Ground-state bootstrap of three coupled Kerr oscillators with two-photon driving

Bosonic modes a, b and c have, with no cut-off on the number of quanta,
  H = a†²a² + a†a + 2b†²b² + 2b†b + 2c†²c² − 0.25(c†² + c²) − 0.25(a†b† + ab) − 2(a†²c + c†a²).
Bound its lowest eigenvalue E₀ on both sides.

Bounds, including derived ones, are rounded outwards (lower ones down, upper ones up). Widths, growth factors and percentages come from the printed numbers.

H conserves a†a − b†b + 2c†c modulo 4. Means are taken in a ground state, averaged over all phase rotations that fix H and complex conjugation, so they are real. The equations of motion are
  [a, H] = 2a†a² − 4a†c + a − 0.25b†
  [b, H] = 4b†b² − 0.25a† + 2b
  [c, H] = 4c†c² − 2a² − 0.5c†
Stationarity, ⟨[O, H]⟩ = 0, gives
  O = ab: 2⟨a†a²b⟩ + 4⟨b†ab²⟩ − 4⟨b†c†a⟩ − 0.25⟨a†a⟩ + 3⟨ab⟩ − 0.25⟨b†b⟩ − 0.25 = 0
  O = c²: 8⟨c†c³⟩ − 4⟨a²c⟩ + 4⟨c²⟩ − ⟨c†c⟩ − 0.5 = 0
  O = c†a²: 4⟨a†c†a³⟩ − 4⟨c†²a²c⟩ + 2⟨a†²a²⟩ − 8⟨a†c†ac⟩ + 0.5⟨a²c⟩ + 4⟨c†a²⟩ − 0.5⟨b†c†a⟩ − 4⟨c†c⟩ = 0
No operator lowers the ground energy, so ⟨O†[H, O]⟩ ≥ 0:
  O = a: −2⟨a†²a²⟩ + 4⟨c†a²⟩ − ⟨a†a⟩ + 0.25⟨ab⟩ ≥ 0
  O = a†: 2⟨a†²a²⟩ − 4⟨c†a²⟩ + 5⟨a†a⟩ − 0.25⟨ab⟩ + 1 ≥ 0
  O = b: −4⟨b†²b²⟩ + 0.25⟨ab⟩ − 2⟨b†b⟩ ≥ 0
  O = b†: 4⟨b†²b²⟩ − 0.25⟨ab⟩ + 10⟨b†b⟩ + 2 ≥ 0
  O = a†a: 8⟨c†a²⟩ + 0.25⟨ab⟩ ≥ 0
  O = a†b: 2⟨a†²b†a²b⟩ − 4⟨a†b†²ab²⟩ − 4⟨b†c†a²b⟩ + 0.25⟨a†a²b⟩ + 3⟨a†b†ab⟩ − 0.25⟨b†ab²⟩ − 4⟨b†²b²⟩ + 0.5⟨ab⟩ − ⟨b†b⟩ ≥ 0

For a short certificate, H equals −3.1 + 2(b†²)(b²) + Σ v†Gv, where the positive pivots of G's Gaussian elimination show that it is a sum of squares:
  v = (c², c†c, a†a, c†², 1), G = [0.045132, 0.1162, −0.007806, 0, −0.1583; 0.1162, 1.946, −0.13075, −0.1162, −2.404986; −0.007806, −0.13075, 0.01035, 0.007806, 0.15933; 0, −0.1162, 0.007806, 0.008868, 0.1407; −0.1583, −2.404986, 0.15933, 0.1407, 3.049074], pivots ≈ 0.045, 1.6, 0.0016, 6.7×10⁻⁴, 0.068
    v†Gv = 0.01035a†²a² − 0.2615a†c†ac + 2c†²c² + 0.32901a†a − 0.25(c†² + c²) − 2.8285c†c + 3.06681
  v = (b, a†), G = [2, −0.25; −0.25, 0.03319], pivots ≈ 2.0, 0.0019
    v†Gv = 0.03319a†a − 0.25(a†b† + ab) + 2b†b + 0.03319
  v = (a†c, a), G = [0.2615, −0.407; −0.407, 0.6378], pivots ≈ 0.26, 0.0043
    v†Gv = 0.2615a†c†ac − 0.407(a†²c + c†a²) + 0.6378a†a + 0.2615c†c
  v = (a², c), G = [0.98965, −1.593; −1.593, 2.567], pivots ≈ 0.99, 0.0028
    v†Gv = 0.98965a†²a² − 1.593(a†²c + c†a²) + 2.567c†c
So E₀ ≥ −3.1. With squares only, the optimum has ⟨(c†c − 1)(c†c − 2)⟩ = −0.16, which no whole number of quanta allows. Imposing the sign of such products, near the mean numbers that diagonalization gives for the Kerr modes and their total, closes 7.7% of its distance from the best upper bound found below.

By themselves, squares O†O with O above degree 2 add nothing, since their leading terms can't cancel. They count in the rows that impose both ⟨O†O⟩ ≥ 0 and ⟨O†[H, O]⟩ ≥ 0, which do not use the products. The table has the least and greatest ⟨H⟩ that the constraints allow, for all O up to a degree, from exactly checked semidefinite duals. The width between them is relative to 0.925, the best upper bound's gain over the best coherent state, whose energy is about −0.828.

constraints | free moments | lower | upper | width | seconds
squares only | 32 | −2.998 | none | — | 0.06
squares and such products | 32 | −2.902 | none | — | 0.1
both, degree 2 | 62 | −2.991 | 0.089 | 3.3 | 0.2
both, degree 3 | 221 | −1.842 | −0.774 | 1.2 | 8

A trial state with 18 oscillator states a mode gives E₀ ≤ −1.753. With constraints left out at degree 3, each bound's distance from the opposite end of the best interval, [−1.842, −1.753], grows by the factor in brackets:

restriction | lower | upper
O above degree 2 only annihilates | −2.977 (×14) | −0.088 (×1.6)
O above degree 2 has at most one creation operator | −2.081 (×3.7) | −0.228 (×1.5)
no O above degree 2 mixes modes | −2.855 (×12) | −0.149 (×1.6)
⟨O†[H, O]⟩ ≥ 0 only to degree 2, stationarity kept | −2.021 (×3.0) | −0.251 (×1.5)
⟨O†O⟩ only to degree 2 | −2.984 (×14) | −0.178 (×1.6)

With ⟨H⟩ at most the trial state's energy, the constraints bound other means, beside uncertified values.

mean of | certified at degree 3 | an optimum with squares only
a†a | [0.7, 1.9] | 1.37
b†b | [0.0193, 0.0288] | 0.027
c†c | [0.94, 1.43] | 1.32
a†²a² | [1.0, 3.4] | 3.40
a†b† + ab | [0.35, 0.51] | 0.51
a†b†ab | [0.035, 0.066] | 0.13

The best coherent state, rounded to a = −1.2, b = −0.1 and c = 0.9, gives E₀ ≤ −0.803. On the Fock states |0, 0, 0⟩, |0, 0, 2⟩, |2, 0, 1⟩, |3, 1, 1⟩, |4, 0, 0⟩,
  H = [0, −0.25√2, 0, 0, 0; −0.25√2, 4, −4, 0, 0; 0, −4, 4, −0.25√3, −4√3; 0, 0, −0.25√3, 11, 0; 0, 0, −4√3, 0, 16],
and the vector (0.16, 0.72, 1, 0.03, 0.39) gives E₀ ≤ −1.62. The ratio ⟨a†²a²⟩/⟨a†a⟩² is in [0.2, 7.0], which doesn't decide between bunching and antibunching.